Choosing moments to bound the energy of an open sawtooth chain of 7 triangles in the attractive Hubbard model

The 15 sites have one orbital each, and the 21 bonds are 1–2–…–8, 1–9, 2–9, 2–10, 3–10, 3–11, 4–11, 4–12, 5–12, 5–13, 6–13, 6–14, 7–14, 7–15 and 8–15. The Hamiltonian is H = −t Σ hᵢⱼ + U Σ nᵢ↑nᵢ↓, where hᵢⱼ = Σσ (c†ᵢσ cⱼσ + h.c.) hops along a bond. Here t = 1 and U = −6, so energies are in units of t.

E₀ is the lowest energy of this finite lattice model with 14 electrons. Which of 11 families of constraints raise a lower bound on it most cheaply?

Bounds are rounded outwards (lower ones down, upper ones up), and in the table of candidates, shares between 1.5% and 2% are rounded down. Unless stated otherwise, gaps and percentages come from the printed numbers.

The one-electron levels are −3.112, −2.755, −2.218, −1.578, −0.941, −0.421, −0.102, 1 (twice), 1.249, 1.293, 1.382, 1.535, 1.741 and 1.926, so 14 free electrons close a shell below a gap of 1.102, at a total of −22.25. With the interaction, the best determinant found gives E₀ ≤ −47.5255, and a matrix-product state of bond dimension 200 gives E₀ ≤ −50.4548. Their difference, 2.9293, serves as the correlation energy.

A ground state makes the matrix ⟨A†B⟩ positive semidefinite for A, B in any list of operators, and has ⟨A†(Σnᵢ − 14)⟩ = 0, so the least ⟨H⟩ under these conditions is a lower bound. The first list has 1, cᵢσ, nᵢ, nᵢ↑nᵢ↓, cᵢ↑cᵢ↓, the spins Sᵢ and their adjoints. Averaging over spin rotations and the eight permutations of the sites that preserve H leaves 308 unknown moments, and the bound is −64.2549, which up to rounding is the free value plus U for seven pairs. No state has the optimal moments found. They make site 2 empty, single and double with probabilities p₀ = 0.597, p₁ = 0.000 and p₂ = 0.403, for which Cauchy–Schwarz limits √(⟨h₁₂⟩² + ⟨h₂₃⟩² + ⟨h₂₉⟩² + ⟨h₂,₁₀⟩²) to √(8p₁)(√p₀ + √p₂) = 0.00, yet they have √(0.924² + 0.748² + 0.924² + 1.213²) = 1.93.

At site 2 the equations of motion are
  [c₂↑, H] = −c₁↑ − c₃↑ − c₉↑ − c₁₀↑ − 6n₂↓c₂↑,
  [n₂↓c₂↑, H] = −6n₂↓c₂↑ − (n₂↓c₁↑ − S⁻₂c₁↓ + c†₁↓c₂↑c₂↓) − (n₂↓c₃↑ − S⁻₂c₃↓ + c†₃↓c₂↑c₂↓) − (n₂↓c₉↑ − S⁻₂c₉↓ + c†₉↓c₂↑c₂↓) − (n₂↓c₁₀↑ − S⁻₂c₁₀↓ + c†₁₀↓c₂↑c₂↓).
They suggest some of these 11 candidates, each taken together with adjoints, spin-rotated images and i ↔ j:
- Hubbard operators: nᵢ↓cᵢ↑ on the 15 sites
- bond hops: c†ᵢσ cⱼσ′ on the 21 bonds
- spin-dressed electrons: Sᶻᵢcⱼ↑ + S⁻ᵢcⱼ↓ on the 21 bonds
- charge-dressed electrons: nᵢcⱼ↑ on the 21 bonds
- pair-dressed holes: c†ⱼ↓cᵢ↑cᵢ↓ on the 21 bonds
- spin-3/2 operators: S⁺ᵢcⱼ↓ on the 21 bonds
- electron triples: cᵢ↑cᵢ↓cⱼ↑ on the 21 bonds
- distant pair dressings: c†ₖ↓cᵢ↑cᵢ↓ on the 24 pairs i, k two bonds apart
- distant pairs: cᵢσ cₖσ′ on the 24 pairs i, k two bonds apart
- two-site density matrices: ρ ⪰ 0 on the 21 bonds
- three-site density matrices: ρ ⪰ 0 on the 31 connected triples

Each round tries every candidate left. The table gives the share of the remaining gap that it closes, and in brackets the moments that it adds. Of those that close at least 2% and a third of the round's largest share, the best per added moment is kept. A row ends when its family is kept, and too large means over 3500 moments. We stop after six rounds. Figures for sets whose bounds aren't printed use unrounded values.

candidate | round 1 | round 2 | round 3 | round 4 | round 5 | round 6
Hubbard operators | 88% (122) | 72% (94)
bond hops | 85% (629) | 74% (611) | 29% (611) | 9% (561) | 0.1% (541) | 6% (481)
spin-dressed electrons | 70% (531) | 29% (503) | 26% (686) | 29% (1155) | too large | too large
charge-dressed electrons | 0% (525) | 16% (497) | 56% (680)
pair-dressed holes | 0% (503) | 28% (485) | 26% (686) | 52% (1155)
spin-3/2 operators | 0% (380) | 14% (360) | 2% (360) | 2% (340) | <0.1% (340) | 1.5% (242)
electron triples | 0% (390) | 10% (370) | 1% (370) | 0.4% (330) | 6% (242) | 3% (242)
distant pair dressings | 0% (600) | 2% (600) | 8% (804) | 13% (1421) | too large | too large
distant pairs | 0% (338) | 0% (338) | 0% (318) | 0% (318) | 0% (272) | 0% (272)
two-site density matrices | 58% (28)
three-site density matrices | 86% (958) | 67% (930) | 40% (900) | 20% (748) | 15% (590)

round | added | moments | largest block | seconds for the kept set | E₀ ≥ | gap/correlation energy
1 | two-site density matrices | 336 | 14 | 0.2 | −56.2973 | 199%
2 | Hubbard operators | 430 | 14 | 0.2 | −52.0973 | 56%
3 | charge-dressed electrons | 1110 | 32 | 1.0 | −51.1744 | 25%
4 | pair-dressed holes | 2265 | 50 | 4.8 | −50.8020 | 12%
5 | three-site density matrices | 2855 | 50 | 11 | −50.7516 | 10%
6 | bond hops | 3336 | 50 | 15 | −50.7324 | 9.5%

The pair-dressed holes work together with the two-site density matrices: they raise the bound by under 0.001 in round 1, but by 1.628 in round 2. Once the Hubbard operators are in, the gain from bond hops falls from 4.340 to 0.471. Leaving one family out of the final set multiplies its gap by 1.00 (two-site density matrices), 1.61 (Hubbard operators), 1.42 (charge-dressed electrons), 1.75 (pair-dressed holes), 1.25 (three-site density matrices) and 1.07 (bond hops).

Here are some uncertified moments of the optima found, beside the symmetry-averaged trial state's. Some spin correlations are left out.

moment | round 1 | round 2 | round 6 | trial state
⟨n₁⟩ | 0.923 | 0.860 | 0.863 | 0.846
⟨n₂⟩ | 0.939 | 0.890 | 0.712 | 0.674
⟨n₃⟩ | 0.899 | 0.891 | 0.776 | 0.709
⟨n₄⟩ | 0.906 | 0.886 | 0.775 | 0.706
⟨n₁₀⟩ | 0.962 | 1.047 | 1.209 | 1.281
⟨n₁₁⟩ | 0.971 | 1.045 | 1.201 | 1.292
⟨n₁₂⟩ | 0.956 | 1.044 | 1.204 | 1.293
⟨n₁↑n₁↓⟩ | 0.388 | 0.368 | 0.364 | 0.355
⟨n₂↑n₂↓⟩ | 0.377 | 0.356 | 0.260 | 0.241
⟨n₃↑n₃↓⟩ | 0.365 | 0.355 | 0.293 | 0.260
⟨n₄↑n₄↓⟩ | 0.369 | 0.353 | 0.293 | 0.258
⟨n₁₀↑n₁₀↓⟩ | 0.416 | 0.471 | 0.541 | 0.574
⟨n₁₁↑n₁₁↓⟩ | 0.422 | 0.471 | 0.538 | 0.580
⟨n₁₂↑n₁₂↓⟩ | 0.414 | 0.470 | 0.539 | 0.581
⟨h₁₂⟩ | 0.957 | 0.740 | 0.690 | 0.687
⟨h₁₉⟩ | 1.121 | 0.993 | 1.009 | 1.047
⟨h₂₃⟩ | 0.909 | 0.672 | 0.594 | 0.544
⟨h₂,₁₀⟩ | 1.089 | 0.822 | 0.805 | 0.806
⟨h₃₄⟩ | 0.861 | 0.664 | 0.598 | 0.543
⟨h₃,₁₀⟩ | 1.046 | 0.807 | 0.788 | 0.794
⟨h₃,₁₁⟩ | 1.058 | 0.805 | 0.786 | 0.789
⟨S₁·S₂⟩ | – | – | −0.036 | −0.036
⟨S₁·S₉⟩ | – | – | −0.057 | −0.060
⟨S₂·S₃⟩ | – | – | −0.030 | −0.025
⟨S₂·S₁₀⟩ | – | – | −0.043 | −0.043
⟨S₃·S₄⟩ | – | – | −0.029 | −0.025
⟨S₃·S₁₀⟩ | – | – | −0.043 | −0.042

With the multipliers checked in interval arithmetic, the families kept give −50.7324 ≤ E₀ ≤ −50.4548. For other values of U, here is the bracket with the first list and Hubbard operators, and the share of it that one more family closes.

U | −8 | −2 | 1 | 2 | 4 | 8 | 16
E₀ ≤ | −62.553 | −29.903 | −19.139 | −16.479 | −12.464 | −8.469 | −5.925
E₀ ≥ | −64.380 | −30.408 | −19.318 | −17.137 | −14.151 | −10.744 | −7.810
bond hops | 7% | 10% | 19% | 26% | 25% | 25% | 24%
spin-dressed electrons | 18% | 50% | 77% | 75% | 66% | 62% | 64%
charge-dressed electrons | 57% | 61% | 56% | 41% | 25% | 16% | 14%
pair-dressed holes | 24% | 24% | 10% | 7% | 6% | 5% | 4%
spin-3/2 operators | 0% | 0% | 0% | 0% | 0% | 0% | 0%
electron triples | 0% | 0% | 0% | 0% | 0% | 0% | 0%
distant pair dressings | 5% | 11% | 9% | 6% | 3% | 2% | 2%
distant pairs | 0% | 0% | 0% | 0% | 0% | 0% | 0%
two-site density matrices | 3% | 3% | 0.5% | 6% | 9% | 10% | 19%
three-site density matrices | 42% | 49% | 52% | 56% | 52% | 50% | 55%